Anticommuting sets for the transverse-field Ising model on an infinite decorated chain of four sites per cell

Each site has a spin ½ with Pauli matrices X, Y, Z, and a string is a product of these. H is the sum of h over all shifts of the site numbers by multiples of 4. Enclose the ground-state energy per cell, e₀, for
  (a) h = −4Z₁Z₃ − 4Z₂Z₄ − 4Z₂Z₆ − 2Z₂Z₇ − 2Z₃Z₄ − 4X₁ − 3X₂ − 4X₃ − 3X₄
  (b) h = 3Z₁Z₃ + 3Z₂Z₄ + 3Z₂Z₆ + 3Z₂Z₇ + 3Z₃Z₄ − X₁ − X₂ − X₃ − X₄
  (c) h = −Z₁Z₃ − 2Z₂Z₄ − 2Z₂Z₆ − 2Z₂Z₇ − Z₃Z₄ − X₁ − 3X₂ − 4X₃ − X₄

Bounds are rounded outwards (lower ones down, upper ones up). Percentages come from the rounded numbers as printed.

(a) Giving each term its own lowest eigenvalue, e₀ ≥ −30. After averaging the state over shifts, a string and its shifts have the same mean. These terms anticommute:
  Z₁Z₃ with X₁, X₃
  Z₂Z₄ with X₂, X₄
  Z₂Z₆ with X₂, X₆
  Z₂Z₇ with X₂, X₇
  Z₃Z₄ with X₃, X₄
A sum Σ aP of mutually anticommuting strings squares to Σ a², so it is at least −√(Σ a²). Splitting the terms into such groups,
  −4X₁ − 4Z₁Z₃ ≥ −√(16 + 16) = −4√2
  −3X₂ − 4Z₂Z₆ ≥ −√(9 + 16) = −5
  −4X₃ − 2Z₃Z₄ ≥ −√(16 + 4) = −2√5
  −3X₄ − 4Z₂Z₄ ≥ −√(9 + 16) = −5
  −2Z₂Z₇ ≥ −2
and e₀ ≥ −12 − 4√2 − 2√5 ≥ −22.1290.

Putting a = ⟨P⟩ gives Σ⟨P⟩² ≤ 1 on any such set. These inequalities can be added with weights, even where the sets overlap. The weighted sets
  6 × {Z₁Z₃, X₁}
  5 × {Z₂Z₄, X₄}
  3 × {Z₃Z₄, X₃}
  5 × {Z₂Z₆, X₂}
  3 × {Z₂Z₇, X₇}
add up to 6⟨Z₁Z₃⟩² + 5⟨Z₂Z₄⟩² + 5⟨Z₂Z₆⟩² + 3⟨Z₂Z₇⟩² + 3⟨Z₃Z₄⟩² + 6⟨X₁⟩² + 5⟨X₂⟩² + 6⟨X₃⟩² + 5⟨X₄⟩² ≤ 22. By Cauchy–Schwarz, with each squared coupling divided by its coefficient in that sum,
  ⟨h⟩² ≤ 22·(16/6 + 16/5 + 16/5 + 4/3 + 4/3 + 16/6 + 9/5 + 16/6 + 9/5) = 1364/3,
so e₀ ≥ −21.3230.

For an upper bound, take these blocks side by side (unnormalized, with Z = 1 on ↑), repeated every four sites:
  4|↑↑⟩ + |↑↓⟩ + 2|↓↑⟩ + |↓↓⟩ on sites 1 and 3, with ⟨X₁⟩ = ⟨Z₃⟩ = 9/11, ⟨X₃⟩ = ⟨Z₁Z₃⟩ = 6/11
  7|↑↑⟩ + 2|↑↓⟩ + |↓↑⟩ on sites 2 and 4, with ⟨X₂⟩ = 7/27, ⟨Z₂⟩ = 26/27, ⟨X₄⟩ = 14/27, ⟨Z₄⟩ = 23/27, ⟨Z₂Z₄⟩ = 22/27
A term's mean is the product of its parts' means in the blocks. This gives ⟨h⟩ = −4·(6/11) − 4·(22/27) − 4·(26/27)·(26/27) − 2·(26/27)·(9/11) − 2·(9/11)·(23/27) − 4·(9/11) − 3·(7/27) − 4·(6/11) − 3·(14/27) ≤ −19.9078.

Hence −21.3230 ≤ e₀ ≤ −19.9078, a gap of 7.1% of the trial energy's depth below the spectrum's mean (at 0). A ring of 12 sites gives −20.074 (uncertified).

(b) Term by term, e₀ ≥ −19. Grouping the terms,
  −X₁ + 3Z₁Z₃ ≥ −√(1 + 9) = −√10
  −X₂ + 3Z₂Z₄ ≥ −√(1 + 9) = −√10
  −X₄ + 3Z₃Z₄ ≥ −√(1 + 9) = −√10
  −X₇ + 3Z₂Z₇ ≥ −√(1 + 9) = −√10
  3Z₂Z₆ ≥ −3
and e₀ ≥ −3 − 4√10 ≥ −15.6492.

The weighted sets
  3 × {Z₁Z₃, X₁}
  3 × {Z₂Z₄, X₄}
  2 × {Z₃Z₄, X₃}
  1 × {Z₃Z₄, X₄}
  3 × {Z₂Z₆, X₂}
  1 × {Z₂Z₇, X₂}
  2 × {Z₂Z₇, X₇}
add up to 3⟨Z₁Z₃⟩² + 3⟨Z₂Z₄⟩² + 3⟨Z₂Z₆⟩² + 3⟨Z₂Z₇⟩² + 3⟨Z₃Z₄⟩² + 3⟨X₁⟩² + 4⟨X₂⟩² + 4⟨X₃⟩² + 4⟨X₄⟩² ≤ 15. By Cauchy–Schwarz,
  ⟨h⟩² ≤ 15·(9/3 + 9/3 + 9/3 + 9/3 + 9/3 + 1/3 + 1/4 + 1/4 + 1/4) = 965/4,
so e₀ ≥ −√965/2 ≥ −15.5323.

For an upper bound, start from the uniform mixture with X₁ = X₄ = 1, Z₂Z₆ = Z₂Z₇ = −1, repeated every four sites. With c = cos θ and s = sin θ, U = exp(iθG/2) has U†PU = cP + i·sPG if P anticommutes with G. Apply U, with all its repeats, in turn for
  G = Z₂Y₄, c₁ = 3/5, s₁ = −4/5
  G = Y₁Z₃, c₂ = 3/5, s₂ = −4/5
  G = Z₃Y₄, c₃ = 15/17, s₃ = −8/17
Only products of the fixed strings have nonzero means in the starting state, so ⟨Z₁Z₃⟩ = s₂ = −4/5, ⟨Z₂Z₄⟩ = ⟨Z₃Z₄⟩ = s₁c₃ + c₁s₃ = −84/85, ⟨Z₂Z₆⟩ = ⟨Z₂Z₇⟩ = −1, ⟨X₁⟩ = c₂ = 3/5, ⟨X₂⟩ = ⟨X₃⟩ = 0, ⟨X₄⟩ = c₁c₃ − s₁s₃ = 13/85. This gives ⟨h⟩ = 3·(−4/5) + 3·(−84/85) + 3·(−1) + 3·(−1) + 3·(−84/85) − 3/5 − 13/85 = −1282/85 ≤ −15.0823.

Hence −15.5323 ≤ e₀ ≤ −15.0823, a gap of 3.0% of the trial energy's depth below the spectrum's mean (at 0). A ring of 12 sites, which the trial state does not fit, gives −11.899.

(c) Term by term, e₀ ≥ −17. Grouping the terms,
  −X₁ − Z₁Z₃ ≥ −√(1 + 1) = −√2
  −3X₂ − 2Z₂Z₆ ≥ −√(9 + 4) = −√13
  −X₄ − 2Z₂Z₄ ≥ −√(1 + 4) = −√5
  −4X₇ − 2Z₂Z₇ ≥ −√(16 + 4) = −2√5
  −Z₃Z₄ ≥ −1
and e₀ ≥ −1 − √2 − 3√5 − √13 ≥ −12.7280.

The weighted sets
  3 × {Z₁Z₃, X₁}
  1 × {Z₁Z₃, X₃}
  3 × {Z₂Z₄, X₂}
  3 × {Z₂Z₄, X₄}
  4 × {Z₃Z₄, X₃}
  6 × {Z₂Z₆, X₂}
  7 × {Z₂Z₇, X₇}
add up to 4⟨Z₁Z₃⟩² + 6⟨Z₂Z₄⟩² + 6⟨Z₂Z₆⟩² + 7⟨Z₂Z₇⟩² + 4⟨Z₃Z₄⟩² + 3⟨X₁⟩² + 9⟨X₂⟩² + 12⟨X₃⟩² + 3⟨X₄⟩² ≤ 27. By Cauchy–Schwarz,
  ⟨h⟩² ≤ 27·(1/4 + 4/6 + 4/6 + 4/7 + 1/4 + 1/3 + 9/9 + 16/12 + 1/3) = 2043/14,
so e₀ ≥ −12.0801.

For an upper bound, take these blocks side by side, repeated every four sites:
  2|↑⟩ + |↓⟩ on site 1, with ⟨X₁⟩ = 4/5, ⟨Z₁⟩ = 3/5
  5|↑⟩ + |↓⟩ on site 2, with ⟨X₂⟩ = 5/13, ⟨Z₂⟩ = 12/13
  2|↑⟩ + |↓⟩ on site 3, with ⟨X₃⟩ = 4/5, ⟨Z₃⟩ = 3/5
  5|↑⟩ + |↓⟩ on site 4, with ⟨X₄⟩ = 5/13, ⟨Z₄⟩ = 12/13
This gives ⟨h⟩ = −(3/5)·(3/5) − 2·(12/13)·(12/13) − 2·(12/13)·(12/13) − 2·(12/13)·(3/5) − (3/5)·(12/13) − 4/5 − 3·(5/13) − 4·(4/5) − 5/13 ≤ −10.9682.

Hence −12.0801 ≤ e₀ ≤ −10.9682, a gap of 10% of the trial energy's depth below the spectrum's mean (at 0). A ring of 12 sites gives −11.087.